A quadrilateral in the magnetic field B = 4

The vertices are (0, 0), (4, 0), (6, 1) and (0, 1). Bound the lowest eigenvalue λ₁ of the continuum (−i∇ − A)², with curl A = B and hard walls.

Bounds, including that on |A|, are rounded outwards (lower ones down, upper ones up). Percentages come from the printed bounds.

The flux is 4×5/2π = 3.18 quanta. Take A = B(−0.9y + 0.5, 0.1x − 0.2).

corner | A/B | squared
(0, 0) | (0.5, −0.2) | 0.29
(4, 0) | (0.5, 0.2) | 0.29
(6, 1) | (−0.4, 0.4) | 0.32
(0, 1) | (−0.4, −0.2) | 0.2

So |A| ≤ 0.566B, and by the triangle inequality no √λₙ moves faster than 0.566 per unit of B. If the bound so carried for level n exceeds Ritz value n − 1, Lehmann–Goerisch restores tight lower bounds below n. Each step thus spends at least one level. At B = 0, where Lehmann–Goerisch starts the chain from Liu's bound on a higher level, 10.351 ≤ λ₁ ≤ 10.352. Each row carries one bound to the next field, checks it against the Ritz value below it, and encloses λ₁ there.

at the old B | new B | carried bound | Ritz | λ₁
λ₁₃ ≥ 47.72 | 0.42 | (√47.72 − 0.23772)² ≥ 44.49 | λ₁₂ ≤ 44.22 | 10.35 to 10.36
λ₁₂ ≥ 44.03 | 0.56 | (√44.03 − 0.07924)² ≥ 42.98 | λ₁₁ ≤ 42.68 | 10.36 to 10.37
λ₁₁ ≥ 42.25 | 0.62 | (√42.25 − 0.03396)² ≥ 41.80 | λ₁₀ ≤ 41.62 | 10.36 to 10.37
λ₁₀ ≥ 41.50 | 0.78 | (√41.50 − 0.09056)² ≥ 40.34 | λ₉ ≤ 40.05 | 10.37 to 10.38
λ₉ ≥ 40.01 | 1.26 | (√40.01 − 0.27168)² ≥ 36.64 | λ₈ ≤ 36.36 | 10.40 to 10.41
λ₈ ≥ 36.13 | 2.06 | (√36.13 − 0.4528)² ≥ 30.89 | λ₇ ≤ 30.69 | 10.48 to 10.49
λ₇ ≥ 30.56 | 2.86 | (√30.56 − 0.4528)² ≥ 25.75 | λ₆ ≤ 25.65 | 10.60 to 10.61
λ₆ ≥ 25.59 | 3.64 | (√25.59 − 0.44148)² ≥ 21.31 | λ₅ ≤ 21.20 | 10.75 to 10.76
λ₅ ≥ 21.16 | 4 | (√21.16 − 0.20376)² ≥ 19.32 | λ₄ ≤ 17.45 | 10.8418 to 10.8420

After 9 steps with 696 quintic functions (2.7 s), 10.8418 ≤ λ₁ ≤ 10.8420, a width of 0.041% of the magnetic shift, which is about 10.8420 − 10.351 = 0.491. Also 12.19 ≤ λ₂ ≤ 12.20 and 14.41 ≤ λ₃ ≤ 14.42. The Landau bound λ₁ ≥ B reaches 37% of λ₁, and the diamagnetic bound, which is the field-free 10.351, reaches 95%. Uncertified, the field-free state has the position covariance C ≈ [0.676, 0.0013; 0.0013, 0.0326], so its shift B² det C/tr C ≈ 0.498 in the best linear gauge is 1.01 times the true one.